A spin glass with local fields on the honeycomb lattice, repeating every 24 sites

The infinite honeycomb lattice consists of the integer points (x, y) with x − y not divisible by 3, with metric R² = x² + xy + y². Spins σ = ±1 have H = −Σ J σσ′ − Σ η σ, with bonds on the pairs at R² = 1. The couplings have periods (4,4) and (−3,6). A cell's sites are a (1,0), b (0,1), c (2,1), d (0,2), e (1,2), f (3,2), g (−1,3), h (1,3), i (2,3), j (4,3), k (−1,4), l (0,4), m (2,4), n (3,4), o (−2,5), p (0,5), q (1,5), r (3,5), s (−1,6), t (1,6), u (2,6), v (0,7), w (2,7), x (1,8). Two letters name a bond, which may cross into the next cell. Unless listed, J = 1 and η = 0.

Sample 1: J = −1 on br; η = −1 on c, o, q; η = 1 on j, k, p; η = −2 on h, i, s; η = 2 on e, m, r, w.
Sample 2: J = −1 on ce, cs, eh, gk, uw; η = 1 on b, h, k; η = −2 on o, s, t; η = 2 on a, g.
Sample 3: J = −1 on qt; η = −1 on c, e, q; η = 1 on k, r; η = −2 on d, v; η = 2 on i, p, t, w.
Sample 4: J = −1 on jo, mn; η = −1 on o; η = −2 on r, w; η = 2 on x.

Bound each sample's ground-state energy per cell, E₀, over all configurations of the infinite lattice.

Per cell, E = −S + 2W, where S is the sum of the strengths |J| and |η|, and W is that sum over the broken (positive) terms. A loop with a negative product of J, or a path [a…b] with a negative product of J and its two end fields, must break one of these terms. If such loops and paths are weighted so that those through each term add to at most its strength, their total weight is at most W. Those tried here repeat no letter, paths have at most 6 terms, and loops must close in the infinite lattice.

Sample 1 has S = 56. Its shortest candidates have 3 terms ([ce], [eh], [im], [jo], [ko], [mq], [pq], [ps]), and the best weights give W ≥ 6. Breaking ce, eh, im, ps, o, q in every cell (a single letter is a field) would pay for these, but gives [hlp] no break. Allowing up to 4, 5, 6 terms (14, 37, 82 candidates) gives 7, 9, 10.
The certificate puts weight 1 on [eh], [im], [jo], [mq], [ps], [ecs], [hlk], [ifxw], [cvtur], [rbdgw]. So E₀ ≥ −56 + 2·10 = −36.
Setting σ = +1 on the whole cell breaks br, c, h, i, o, q, s, so W = 10 and E₀ = −36. The shortest loops and paths proved 60% of W. A ground state can break terms with spare strength only at zero density, and here these are ab, ao, as, de, fv, gk, hi, jn, jx, ko, lp, mn, nr, pq, qt, uw.

Sample 2 has S = 49. Its shortest candidates have 3 terms ([ao], [as], [gk], [ko]), and the best weights give W ≥ 3. Breaking ao, as, k in every cell would pay for these, but gives [bdeh] no break. Allowing up to 4, 5, 6 terms (6, 17, 40 candidates) gives 3, 6, 7.
The certificate puts weight 1 on [ao], [as], [gk], fvtuwx, [brnjo], [gdecs], [himqt]. So E₀ ≥ −49 + 2·7 = −35.
Setting σ = +1 only on a, b, d, e, g, w breaks ao, as, br, cs, wx, h, k, so W = 7 and E₀ = −35. The shortest loops and paths proved 43% of W. Strength is spare on ab, bd, cv, eh, fi, gw, hl, jx, kl, ko, lp, mn, pq, ps, ru, t.

Sample 3 has S = 53. Its shortest candidates have 3 terms ([pq], [tv]), and the best weights give W ≥ 2. Breaking pq, tv in every cell would pay for these, but gives [csp] no break. Allowing up to 4, 5 terms (12, 30 candidates) gives 7, 8.
The certificate puts weight 1 on [pq], [tv], [csp], [dbr], [dgw], [ehi], [imqt], [vfxw]. So E₀ ≥ −53 + 2·8 = −37.
Setting σ = +1 on the whole cell breaks qt, c, d, e, q, v, so W = 8 and E₀ = −37. The shortest loops and paths proved 25% of W. Strength is spare on ab, ao, as, ce, cv, de, fi, gk, hl, jn, jo, jx, kl, ko, lp, mn, nr, ru, tu, uw, k.

Sample 4 has S = 43. Its shortest candidate has 3 terms ([wx]), and the best weights give W ≥ 1. Breaking wx in every cell would pay for it, but gives [ojnr] no break. Allowing up to 5, 6, 10 terms (5, 10, 24 candidates) gives 2, 5/2, 3.
The certificate puts weight 1 on [wx]; 1/2 on [ojnr], fimnjx, mnrutq, fvtuwgkojx. So E₀ ≥ −43 + 2·3 = −37.
Setting σ = +1 only on j, n, x breaks fx, nr, wx, so W = 3 and E₀ = −37. The shortest loops and paths proved 33% of W.

All this took 0.2 s, with the cell's loops and paths already listed.